Moment hierarchy for the transverse-field Ising antiferromagnet on the pendant-spin triakis triangular lattice, J = (1, 1, 1, 1), h = 2

Spins 1/2 with Pauli matrices X, Y, Z sit on the infinite triakis triangular lattice with one extra site hanging from every site. Its 2D cell has six sites (A, B1, B2, C, D1, D2), and A(1,0) is A shifted by (1,0) cells. Each cell's twelve bonds form four symmetry classes:
class 1, J₁ = 1: A–A(1,0), A–A(0,1), A–A(1,−1) (making a connected net)
class 2, J₂ = 1: A–B1, A–B1(−1,0), A–B1(0,−1), A–B2, A–B2(1,0), A–B2(0,1) (making a connected net)
class 3, J₃ = 1: A–C (to the pendant sites, making dimers)
class 4, J₄ = 1: B1–D1, B2–D2 (to the pendant sites, making dimers)
H = Σ J ZᵢZⱼ − h Σ Xᵢ counts each bond once, with h = 2. Bound the ground-state energy per site, e.

Bounds and proved ranges are rounded outwards (lower ends down, upper ends up). Gaps and percentages come from the printed numbers.

Let z₁, z₂, z₃, z₄ be the means of ⟨ZZ⟩ over each class and x(A), x(B), x(C), x(D) those of ⟨X⟩ over each letter's sites. Then e = 0.5 z₁ + z₂ + (1/6)z₃ + (1/3)z₄ − (1/3)x(A) − (2/3)x(B) − (1/3)x(C) − (2/3)x(D). Squares give a first bound. Products are symmetrized, so that anticommuting strings cancel, and a string outside H is bounded by ±1.
Call A site 0 and A(1,0), A(−1,0), A(0,1), A(0,−1), A(1,−1), A(−1,1), B1, B2, B1(−1,0), B1(0,−1), B2(1,0), B2(0,1), C sites 1 to 13, with T₁ = Z₀Z₁+Z₀Z₂+Z₀Z₃+Z₀Z₄+Z₀Z₅+Z₀Z₆, T₂ = Z₀Z₇+Z₀Z₈+Z₀Z₉+Z₀Z₁₀+Z₀Z₁₁+Z₀Z₁₂, T₃ = Z₀Z₁₃ and T₄ = X₀. For V = −1.05 − 0.03 T₁ − 0.17 T₃ + T₄,
  0 ≤ V² = 1.1025 + 0.063 T₁ + 0.357 T₃ − 2.1 T₄ + 0.0009 T₁² + 0.0102 T₁T₃ − 0.06 T₁T₄ + 0.0289 T₃² − 0.34 T₃T₄ + T₄².
On average T₁ = 6z₁, T₃ = z₃, T₄ = x(A), T₁² ≤ 24 + 12z₁, T₁T₃ ≤ 6, T₁T₄ = 0, T₃² = 1, T₃T₄ = 0 and T₄² = 1, so 0.3888 z₁ + 0.357 z₃ − 2.1 x(A) ≥ −2.2142.
Call B1 site 0 and A, A(1,0), A(0,1), D1 sites 1 to 4, with T₁ = Z₀Z₁+Z₀Z₂+Z₀Z₃, T₂ = Z₀Z₄ and T₃ = X₀. For V = −1.18 − 0.5 T₁ + T₃,
  0 ≤ V² = 1.3924 + 1.18 T₁ − 2.36 T₃ + 0.25 T₁² − T₁T₃ + T₃².
On average T₁ = 3z₂, T₃ = x(B), T₁² = 3 + 6z₁, T₁T₃ = 0 and T₃² = 1, so 1.5 z₁ + 3.54 z₂ − 2.36 x(B) ≥ −3.1424.
Call C site 0 and A site 1, with T₁ = Z₀Z₁ and T₂ = X₀. For V = −1.05 − 0.33 T₁ + T₂,
  0 ≤ V² = 1.1025 + 0.693 T₁ − 2.1 T₂ + 0.1089 T₁² − 0.66 T₁T₂ + T₂².
On average T₁ = z₃, T₂ = x(C), T₁² = 1, T₁T₂ = 0 and T₂² = 1, so 0.693 z₃ − 2.1 x(C) ≥ −2.2114.
Call D1 site 0 and B1 site 1, with T₁ = Z₀Z₁ and T₂ = X₀. For V = −1.12 − 0.5 T₁ + T₂,
  0 ≤ V² = 1.2544 + 1.12 T₁ − 2.24 T₂ + 0.25 T₁² − T₁T₂ + T₂².
On average T₁ = z₄, T₂ = x(D), T₁² = 1, T₁T₂ = 0 and T₂² = 1, so 1.12 z₄ − 2.24 x(D) ≥ −2.5044.
Multiplying by 10/63, 0.2825, 10/63 and 25/84 and adding gives e ≥ −2.33557 + R, with the remainder R = 0.01454 z₁ − 0.00005 z₂ + 0.00004 x(B) (rounded away from zero). Since z₁ ≥ −1, z₂ ≤ 1 and x(B) ≥ −1, R ≥ −0.01463. So e ≥ −2.3502.

Any state bounds e from above. These repeat a unit along the given cell vectors, perhaps with commuting or disjoint gates on top, so that interval arithmetic can evaluate them on the infinite lattice.
optimized unit | repeated by | e ≤
18 unentangled spins | (1,1) (1,−2) | −2.0657
twelve spins with 24 commuting gates exp(−iθSᶻSᶻ), one a bond, in local axes | (1,0) (1,−2) | −2.1702
one 16-site and two 1-site clusters | (1,1) (1,−2) | −2.1272
one 16-site and two 1-site clusters joined by two 4-site and one 2-site gate | (1,1) (1,−2) | −2.1685

The matrix ⟨P†Q⟩ over any list of operators is positive semidefinite in every state. A ground state averaged over symmetries keeps its energy, so entries can be equated under translations and 12 point operations, and many vanish or coincide by spin symmetries and time reversal. Optimizing over the remaining entries, or moments, is a semidefinite program, whose dual certificate is verified in interval arithmetic. Lists are centred on A, B1, C and D1, with 1 included, and reach is the sum of an operator's sites' distances from the centre, in bonds. For example, with A, A(1,0), B1, C as sites 0 to 3, the matrix's real part includes
P \ Q | Z₀ | Z₁ | Z₂ | Z₃ | iY₀
Z₀ | 1 | z₁ | z₂ | z₃ | x(A)
Z₁ | z₁ | 1 | z₂ | ⟨Z₁Z₃⟩ | 0
Z₂ | z₂ | z₂ | 1 | ⟨Z₂Z₃⟩ | 0
Z₃ | z₃ | ⟨Z₁Z₃⟩ | ⟨Z₂Z₃⟩ | 1 | 0
iY₀ | x(A) | 0 | 0 | 0 | 1

rung | operators added (how many at each centre) | moments | e ≥ | relative gap to −2.1702 | seconds
1 | X, Y, Z to reach 1 (42+15+6+6); H's own bond strings to reach 1 (13+4+1+1) | 64 | −2.2241 | 2.5% | <0.1
2 | X, Y, Z to reach 2 (168+87+42+15); H's own bond strings to reach 2 (31+7+1+1) | 328 | −2.2146 | 2.0% | 0.3
3 | other Pauli strings on bonds to reach 2 (248+56+8+8) | 1289 | −2.1983 | 1.3% | 3
4 | X, Y, Z to reach 3 (402+267+168+87); H's own bond strings to reach 5 (229+145+85+37) | 3437 | −2.1980 | 1.3% | 34

Starting from rung 3's −2.1983, each group of operators is either dropped or extended by one shell, and the extensions' gains were used to choose rung 4:
operators | e ≥ if dropped | next reach (how many) | moments | e ≥ if extended
X, Y, Z | −2.2099 | 3 (402+267+168+87) | 2278 | −2.1980
H's own bond strings | −2.1987 | 3 (85+37+13+4) | 1610 | −2.1983
other Pauli strings on bonds | −2.2146 | not run | – | –
Dropping other Pauli strings on bonds costs most, 0.0163 or 58% of that rung's gap. Of the extensions that were run, that of X, Y, Z gains most, 0.0003 or 1.1% of that rung's gap.

Rung 4 raises the −2.3502 worked out above to −2.1980, with a separate certificate that isn't printed. So −2.1980 ≤ e ≤ −2.1702, which is 0.1045 to 0.1323 below the unentangled state's −2.0657. Minimizing and maximizing a mean under rung 3 and e ≤ −2.1702 bounds it too.
symmetry-averaged mean | rung 4, uncertified | best trial state | proved range
z₁ | −0.100 | −0.041 | −0.280 to 0.124
z₂ | −0.192 | −0.169 | −0.356 to −0.070
z₃ | −0.289 | −0.239 | not run
z₄ | −0.267 | −0.204 | not run
x(A) | 0.795 | 0.847 | not run
x(B) | 0.892 | 0.923 | not run
x(C) | 0.955 | 0.970 | not run
x(D) | 0.962 | 0.977 | ≥ 0.869
ZZ on A–D1 (2 steps) | 0.074 | not run | −0.043 to 0.214
ZZ on A–B1(1,−1) (2 steps) | 0.059 | not run | −0.209 to 0.313
ZZ on A–D1(1,−1) (3 steps) | −0.025 | not run | −0.241 to 0.174
ZZ on A–D1(1,0) (3 steps) | −0.007 | not run | not run
ZZ on A–D1(2,−1) (4 steps) | 0.008 | not run | not run

At other values of h, rung 3 and a state with commuting gates, its repeating unit and angles chosen afresh for each row, give these bounds, beside some of the rung's uncertified means:
h | e ≥ | e ≤ | relative gap | x(A) | x(B) | x(C) | x(D) | ZZ on A–D1
0.5 | −1.1098 | −1.0936 | 1.5% | 0.40 | 0.26 | 0.57 | 0.47 | 0.51
1 | −1.3801 | −1.3405 | 3.0% | 0.54 | 0.55 | 0.80 | 0.77 | 0.31
1.5 | −1.7593 | −1.7017 | 3.4% | 0.68 | 0.79 | 0.91 | 0.92 | 0.14
2.5 | −2.6621 | −2.6439 | 0.69% | 0.86 | 0.93 | 0.97 | 0.98 | 0.05
3 | −3.1377 | −3.1252 | 0.40% | 0.89 | 0.95 | 0.98 | 0.98 | 0.03
4 | −4.1064 | −4.0997 | 0.16% | 0.93 | 0.97 | 0.99 | 0.99 | 0.02